Sharing the field among bonds: the XYZ model in a field on an infinite stub chain

Each site has a spin ½ with Pauli matrices X, Y, Z, and a string is a product of these. H is the sum of h over all shifts of the site numbers by multiples of 3. Enclose the ground-state energy per cell, e₀, for
  (a) h = −9X₁X₂ − 4Y₁Y₂ − 8X₁X₃ − 3Y₁Y₃ + Z₁Z₃ − 18X₃X₄ − 8Y₃Y₄ − 24Z₁ − 6Z₂ − 18Z₃
  (b) h = −4X₁X₂ + Y₁Y₂ − Z₁Z₂ − 4X₁X₃ − Y₁Y₃ + 2Z₁Z₃ − 4X₃X₄ − Y₃Y₄ + 2Z₃Z₄ − 8Z₁ − 8Z₂ − 8Z₃
  (c) h = −19X₁X₂ − 9Y₁Y₂ − Z₁Z₂ − 7X₁X₃ − 2Y₁Y₃ + 2Z₁Z₃ − 9X₃X₄ − 4Y₃Y₄ − 24Z₁ − 12Z₂ − 12Z₃
  (d) h = −2X₁X₂ + 2Z₁Z₂ − 4X₁X₃ − Y₁Y₃ + 2Z₁Z₃ − 2X₃X₄ − Z₁ − 2Z₂ − 8Z₃

Bounds are rounded outwards (lower ones down, upper ones up). Percentages come from the rounded numbers as printed.

(a) Giving each term its own lowest eigenvalue, e₀ ≥ −99. On one bond, ZZ = q = ±1 is conserved, so YY = −qXX and the second Z is q times the first. That leaves two anticommuting strings, so xXX + yYY + zZZ with fields −b and −b′ has the lowest level qz − √((x − qy)² + (b + qb′)²), listed below for q = 1 and then −1. Each site's field may be divided among its bonds so as to raise the total. Split h, up to shifts, into the left sides of
  −9X₁X₂ − 4Y₁Y₂ − 6Z₁ − 6Z₂ ≥ min(−√(5² + 12²), −√(13² + 0²)) = −13
  −8X₁X₃ − 3Y₁Y₃ + Z₁Z₃ − 6Z₁ − 6Z₃ ≥ min(1 − √(5² + 12²), −1 − √(11² + 0²)) = −12
  −18X₃X₄ − 8Y₃Y₄ − 12Z₃ − 12Z₄ ≥ min(−√(10² + 24²), −√(26² + 0²)) = −26
So e₀ ≥ −51.

Both values of q tie on every bond, as these fields are tuned to make a product state exact. With ⟨Z⟩ = 2/3 and ⟨X⟩ = √5/3 on every site, ⟨h⟩ = −35·(5/9) + 4/9 − 48·(2/3) = −51. The bounds meet, so e₀ = −51.

(b) Term by term, e₀ ≥ −44. Split h, up to shifts, into the left sides of
  −4X₁X₂ + Y₁Y₂ − Z₁Z₂ + Z₁ − 8Z₂ ≥ min(−1 − √(5² + 7²), 1 − √(3² + 9²)) = −1 − √74
  −4X₁X₃ − Y₁Y₃ + 2Z₁Z₃ − (9/2)Z₁ − 4Z₃ ≥ min(2 − √(3² + (17/2)²), −2 − √(5² + (1/2)²)) = −2 − √101/2
  −4X₃X₄ − Y₃Y₄ + 2Z₃Z₄ − 4Z₃ − (9/2)Z₄ ≥ −2 − √101/2
So e₀ ≥ −5 − √74 − √101 ≥ −23.6523.

For an upper bound, take the state (unnormalized, with Z = 1 on ↑), repeated every three sites:
  5|↑↑↑⟩ − 2|↑↓↑⟩ + |↑↓↓⟩ − 2|↓↑↑⟩ + |↓↓↑⟩ on sites 3, 4 and 5, with ⟨X₃⟩ = ⟨X₄⟩ = −24/35, ⟨Y₃⟩ = ⟨Y₄⟩ = 0, ⟨Z₃⟩ = ⟨Z₄Z₅⟩ = 5/7, ⟨Z₄⟩ = 23/35, ⟨Z₅⟩ = 33/35, ⟨X₃X₄⟩ = 18/35, ⟨Y₃Y₄⟩ = −2/35, ⟨Z₃Z₄⟩ = 17/35, ⟨X₄X₅⟩ = 2/7, ⟨Y₄Y₅⟩ = −2/7
A term's mean is the product of its parts' means in the blocks. This gives ⟨h⟩ = −4·(2/7) − 2/7 − 5/7 − 4·(−24/35)·(−24/35) + 2·(23/35)·(5/7) − 4·(18/35) + 2/35 + 2·(17/35) − 8·(23/35) − 8·(33/35) − 8·(5/7) ≤ −22.6277.

Hence −23.6523 ≤ e₀ ≤ −22.6277, a gap of 4.5% of the trial energy's depth below the spectrum's mean (at 0). A ring of 12 sites gives −23.034 (uncertified).

(c) Term by term, e₀ ≥ −101. Split h, up to shifts, into the left sides of
  −19X₁X₂ − 9Y₁Y₂ − Z₁Z₂ − 12Z₁ − 12Z₂ ≥ min(−1 − √(10² + 24²), 1 − √(28² + 0²)) = −27
  −7X₁X₃ − 2Y₁Y₃ + 2Z₁Z₃ − 6Z₁ − 6Z₃ ≥ min(2 − √(5² + 12²), −2 − √(9² + 0²)) = −11
  −9X₃X₄ − 4Y₃Y₄ − 6Z₃ − 6Z₄ ≥ min(−√(5² + 12²), −√(13² + 0²)) = −13
So e₀ ≥ −51.

With ⟨Z⟩ = 2/3 and ⟨X⟩ = √5/3 on every site, ⟨h⟩ = −35·(5/9) + 4/9 − 48·(2/3) = −51. The bounds meet, so e₀ = −51.

(d) Term by term, e₀ ≥ −24. Split h, up to shifts, into the left sides of
  −2X₁X₂ + 2Z₁Z₂ − 2Z₂ ≥ min(2 − √(2² + 2²), −2 − √(2² + 2²)) = −2 − 2√2
  −4X₁X₃ − Y₁Y₃ + 2Z₁Z₃ − Z₁ − 6Z₃ ≥ min(2 − √(3² + 7²), −2 − √(5² + 5²)) = −2 − 5√2
  −2X₃X₄ − 2Z₃ ≥ min(−√(2² + 2²), −√(2² + 2²)) = −2√2
So e₀ ≥ −4 − 9√2 ≥ −16.7280.

For an upper bound, take the state, repeated every three sites:
  |↑↑↓⟩ + |↑↓↑⟩ + 4|↓↑↑⟩ on sites 1, 2 and 3, with ⟨X₁⟩ = ⟨X₃⟩ = 0, ⟨Z₁⟩ = −7/9, ⟨Z₂⟩ = ⟨Z₃⟩ = 8/9, ⟨X₁X₂⟩ = ⟨X₁X₃⟩ = ⟨Y₁Y₃⟩ = 4/9, ⟨Z₁Z₂⟩ = ⟨Z₁Z₃⟩ = −8/9
This gives ⟨h⟩ = −2·(4/9) + 2·(−8/9) − 4·(4/9) − 4/9 + 2·(−8/9) + 7/9 − 2·(8/9) − 8·(8/9) = −133/9 ≤ −14.7777.

Hence −16.7280 ≤ e₀ ≤ −14.7777, a gap of 13% of the trial energy's depth below the spectrum's mean (at 0). A ring of 12 sites gives −15.013.